The monomer–dimer gas on a three-dimensional net with coordination 2, 3, 4 and 5

The infinite net has sites A, B, C and D in each cell (r₁,r₂,r₃). The bonds are A–B, A–C(−1,0,0), A–C(0,−1,0), A–D, A–D(0,0,−1), B–C, C–D and their translates, where a bare letter means cell 0. Dimers cover bonds, no two sharing a site, with activity z = 1/4. Bound the pressure p = lim (ln Z)/N per site.

Bounds are rounded outwards (lower ones down, upper ones up). Gaps and percentages come from the printed numbers.

By Heilmann–Lieb the matching polynomial's roots are real, with squares x ≤ 4(5 − 1) = 16. So p is the mean of g(x) = ½ ln(1 + (1/4)x), whose derivatives alternate in sign. By Godsil, ⟨xᵏ⟩ counts closed walks of length 2k on the tree of self-avoiding paths.

From A, the paths of 1, 2, … steps number 5, 11, 31, 84, 202, and the closed walks of 2, 4, … steps 5, 5² + 1 + 2×3 + 2×2 = 36, 5³ + 2×5×11 + 1² + 2×3² + 2×2² + 31 = 293, then 2553 and 23250.
From B, the paths of 1, 2, … steps number 2, 7, 20, 50, 140, and the closed walks of 2, 4, … steps 2, 2² + 4 + 3 = 11, 2³ + 2×2×7 + 4² + 3² + 20 = 81, then 672 and 5943.
From C, the paths of 1, 2, … steps number 4, 11, 28, 74, 198, and the closed walks of 2, 4, … steps 4, 4² + 2×4 + 1 + 2 = 27, 4³ + 2×4×11 + 2×4² + 1² + 2² + 28 = 217, then 1888 and 17199.
From D, the paths of 1, 2, … steps number 3, 11, 27, 66, 188, and the closed walks of 2, 4, … steps 3, 3² + 2×4 + 3 = 20, 3³ + 2×3×11 + 2×4² + 3² + 27 = 161, then 1405 and 12842.
With one ring of 4 bonds per cell, the mean first departs from that on the tree of all non-reversing paths at k = 4: 3263/2 − 8×1/4 = 3259/2.

For k = 0, 1, …, the moments mₖ = ⟨xᵏ⟩ begin 1, 7/2, 47/2, 188, 3259/2, 29617/2, 138934, 2667973/2. The means of (16 − x)xᵏ begin 25/2, 65/2, 188, 2757/2, 22527/2, 98002.

A Gauss, Radau or Lobatto rule replaces the spectrum by a few weighted nodes with the same moments up to order K, fixing none, one or both ends of x's range as nodes. The others are the roots of a polynomial that is orthogonal under the weight which vanishes at those ends. The rule integrates a Hermite interpolant of g, whose remainder has one sign, so rules with a node at 0 give lower bounds and the others upper bounds.
K = 1: Lobatto gives (25/32) g(0) + (7/32) g(16), so p ≥ 0.176.
   Gauss gives g(7/2), so p ≤ 0.315.
K = 2: Radau gives (45/94) g(0) + (49/94) g(47/7), so p ≥ 0.256.
   Radau gives (125/134) g(13/5) + (9/134) g(16) ≈ 0.234 + 0.054, so p ≤ 0.288.
K = 3: Lobatto gives 0.4301 g(0) + 0.5500 g(376/65) + 0.01991 g(16) ≈ 0 + 0.2460 + 0.0160, so p ≥ 0.2620.
   Gauss, from the roots of 5x² − 47x + 47, gives 0.6684 g((47 − 3√141)/10) + 0.3316 g((47 + 3√141)/10) ≈ 0.0837 + 0.1857, so p ≤ 0.2694.
K = 4: Radau, from the roots of 423x² − 5141x + 11797, gives 0.3174 g(0) + 0.44912 g(3.0703) + 0.23351 g(9.0833) ≈ 0 + 0.12791 + 0.13836, so p ≥ 0.2662.
   Radau, from the roots of 5175x² − 44485x + 37829, gives 0.6266 g(0.9569) + 0.367621 g(7.63924) + 0.005752 g(16) ≈ 0.06720 + 0.19633 + 0.00463, so p ≤ 0.2682.
K = 5: Lobatto, from the roots of 37829x² − 427623x + 869103, gives 0.2933 g(0) + 0.43809 g(2.6569) + 0.26689 g(8.6472) + 0.001761 g(16) ≈ 0 + 0.11157 + 0.15361 + 0.00142, so p ≥ 0.26660.
   Gauss, from the roots of 72x³ − 1089x² + 4019x − 2011, gives 0.50943 g(0.59145) + 0.32278 g(4.9040) + 0.16779 g(9.6295) ≈ 0.03513 + 0.12915 + 0.10285, so p ≤ 0.26713.
K = 6: Radau, from the roots of 8044x³ − 143215x² + 710917x − 825665, gives 0.23101 g(0) + 0.38296 g(1.6713) + 0.25947 g(6.1560) + 0.12656 g(9.9767) ≈ 0 + 0.06685 + 0.12088 + 0.07917, so p ≥ 0.26690.
   Radau, from the roots of 44812x³ − 640119x² + 2177629x − 976313, gives 0.48451 g(0.52695) + 0.32007 g(4.4349) + 0.194908 g(9.32270) + 0.0005089 g(16) ≈ 0.029980 + 0.119399 + 0.117254 + 0.000410, so p ≤ 0.26705.

Gaps are relative to the last row's midpoint, p ≈ 0.267, and some odd K are skipped.
K | p ≥ | p ≤ | gap/p
6 | 0.26690 | 0.26705 | 0.056%
7 | 0.266926 | 0.266967 | 0.015%
8 | 0.266948 | 0.266961 | 0.0049%
10 | 0.26695255 | 0.26695352 | 0.00036%
12 | 0.266952882 | 0.266952966 | 3.1×10⁻⁵%
These rules and 15 exact moments took 0.9 s. The Mayer series begins 7/16 − 47/128 + 47/96 − 3259/4096 ≈ −0.2358, with growing terms from the second on. Over a range of z, K = 8 gives:
z | p ≥ | p ≤
1/16 | 0.091921 | 0.091922
1/8 | 0.161603 | 0.161605
1/4 | 0.266948 | 0.266961
1/2 | 0.41233 | 0.41254
1 | 0.5971 | 0.5988
5/2 | 0.892 | 0.905

The covered share of the sites is ρ = ⟨zx/(1 + zx)⟩. Its derivatives in x alternate too, and the rules without the top node are Padé approximants. These are the first few.
ρ ≤ 7z/(2 + 7z) ≤ 0.4667
ρ ≥ 49z/(14 + 94z) ≥ 0.3266
ρ ≤ (35z + 94z²)/(10 + 94z + 94z²) ≤ 0.3715
ρ ≥ (2961z + 16106z²)/(846 + 10282z + 23594z²) ≥ 0.3571
ρ ≤ (504z + 4239z² + 4022z³)/(144 + 2178z + 8038z² + 4022z³) ≤ 0.3620
K = 12 gives 0.3608446 ≤ ρ ≤ 0.3608458. The Bethe approximation, which ignores rings, gives p ≈ 0.266887, and that lies 0.025% of p below the lower bound.